Weighted clusters for the spin-1 bilinear-biquadratic model on the rhombus-decorated honeycomb lattice, b = −1

Spins 1 sit on the infinite honeycomb lattice with every bond replaced by two paths of two bonds. Its 2D cell has eight sites (A1, A2, B1 to B6), and B1(1,0) is B1 shifted by (1,0) cells. Each cell's twelve bonds are equivalent, with J = 1: A1–B1, A1–B2, A1–B3, A1–B4, A1–B5, A1–B6, A2–B1(1,0), A2–B2(1,0), A2–B3, A2–B4(0,1), A2–B5, A2–B6(0,1).
H = Σ J [Sᵢ·Sⱼ + b (Sᵢ·Sⱼ)²] counts each bond once, with b = −1 and ħ = 1. Bound the ground-state energy per site, e.

Bounds are rounded outwards (lower ones down, upper ones up), and a tiny safety margin can shift even round values. Gaps and percentages come from the printed numbers.

Let c be the mean of ⟨S·S⟩ over the bonds and q that of ⟨(S·S)²⟩ over the bonds. Then e = 1.5 c − 1.5 q. One bond has S·S = −2, −1, 1 at total spin 0, 1, 2, with levels −6, −2, 0. Term by term, e ≥ −(3/2) × 6 = −9.0000.

Any state bounds e from above. These repeat a unit along the given cell vectors, perhaps with commuting or disjoint gates on top, so that interval arithmetic can evaluate them on the infinite lattice.
optimized unit | repeated by | e ≤
eight unentangled spins | (1,0) (0,1) | −4.5 + 10⁻⁶
one 8-site cluster | (1,0) (0,1) | −4.8768
two 8-site clusters joined by four 3-site gates | (1,0) (1,−2) | −5.0461

For Anderson's cluster bound, spread one cell's total couplings, 12 for c and −12 for q, over the matching terms in a cluster, to make an operator W. Averaged over its symmetry copies, ⟨W⟩ = 8e in the ground state, so e ≥ λ/8 for its lowest eigenvalue λ. The weights can be tuned, and other terms added with weights that cancel over equivalent places, since neither changes that average. These are six of 34 clusters tried with tuned weights, each the best trade-off of bound and simplicity in its size range, except II, picked as a weaker contrast:
I, A1 with three of its six neighbours: A1, B1, B5, B6
II, a square: A1, B3, A2, B5
III, A1 with four of its six neighbours: A1, B3, B4, B5, B6
IV, A1 with its six neighbours: A1, B1, B2, B3, B4, B5, B6
V, A1 with its six neighbours and one further site: A1, B1, B3, B4, B2, B5, B6, A2(−1,0)
VI, A1 with its six neighbours and three further sites: A1, B1, B2, B3, B4, B5, B6, A2, A2(−1,0), A2(0,−1)

The table has certified lower bounds on e, with the number of free weights in brackets. The gap is from a row's best bound to the best trial state's energy, relative to 3.0461, that state's depth below the infinite-temperature energy −2.
cluster | sites | bonds | equal weights | tuned weights | added pair terms | added four-site terms | gap | seconds
I | 4 | 3 | −5.7913 | none free | none free | none free | 24% | <0.1
II | 4 | 4 | −6.5262 | none free | none free | none free | 49% | <0.1
III | 5 | 4 | −5.4453 | none free | none free | none free | 13% | <0.1
IV | 7 | 6 | −5.1146 | none free | none free | none free | 2.2% | <0.1
V | 8 | 8 | −5.3519 | −5.1111 (4) | −5.1070 (10) | −5.1070 (29) | 2.0% | 1
VI | 10 | 12 | −5.6081 | −5.1054 (2) | none free | not run | 1.9% | 8
On VI, tuned weights close 89% of the gap from −5.6081 and added pair terms none.

Number the sites of IV from 1 to 7. Equal weights put 2 for c on 1–2, 1–3, 1–4, 1–5, 1–6, 1–7; −2 for q on 1–2, 1–3, 1–4, 1–5, 1–6, 1–7. For total Sᶻ = 3, 4, 5, 6, 7, W's lowest levels are −40.9165, −40.9165, −40.9165, −14.0000, 0.0000, and no other sector goes below the least of them. Interval Cholesky factorization proves W ≥ −40.9165, so e ≥ −5.1146.

The best lower bound is the table's entry for VI with tuned weights, whose certificate isn't printed. So −5.1054 ≤ e ≤ −5.0461, which is 0.5461 to 0.6054 below the unentangled state's −4.5. Diagonalizing 8 sites with periods (1,0) (0,1) gives an uncertified −5.1037.
uncertified mean | optimum of cluster VI | best trial state | difference × coefficient in e
c | −1.1322 | −1.1141 | 0.0272
q | 2.2714 | 2.2500 | 0.0321
The last column adds up to 0.0593, which is cluster VI's gap.

Retuning cluster V, without added terms, at other values of b gives these bounds, beside its uncertified means:
b | e ≥ | c | q
−1.75 | −7.6871 | −1.10 | 2.30
−1.5 | −6.8258 | −1.11 | 2.29
−1.25 | −5.9668 | −1.12 | 2.29
−0.75 | −4.2595 | −1.14 | 2.26
−0.5 | −3.4136 | −1.15 | 2.25
0 | −1.7501 | −1.17 | 2.18
Used as a trial state at another b, the original ground state has energy e + (1.5 q)(b + 1), which can't be below that row's bound. Since e ≤ −5.0461, b = 0 gives q ≥ (−1.7501 + 5.0461)/1.5 ≥ 2.197 and b = −1.75 gives q ≤ (−7.6871 + 5.0461)/(−1.125) ≤ 2.348.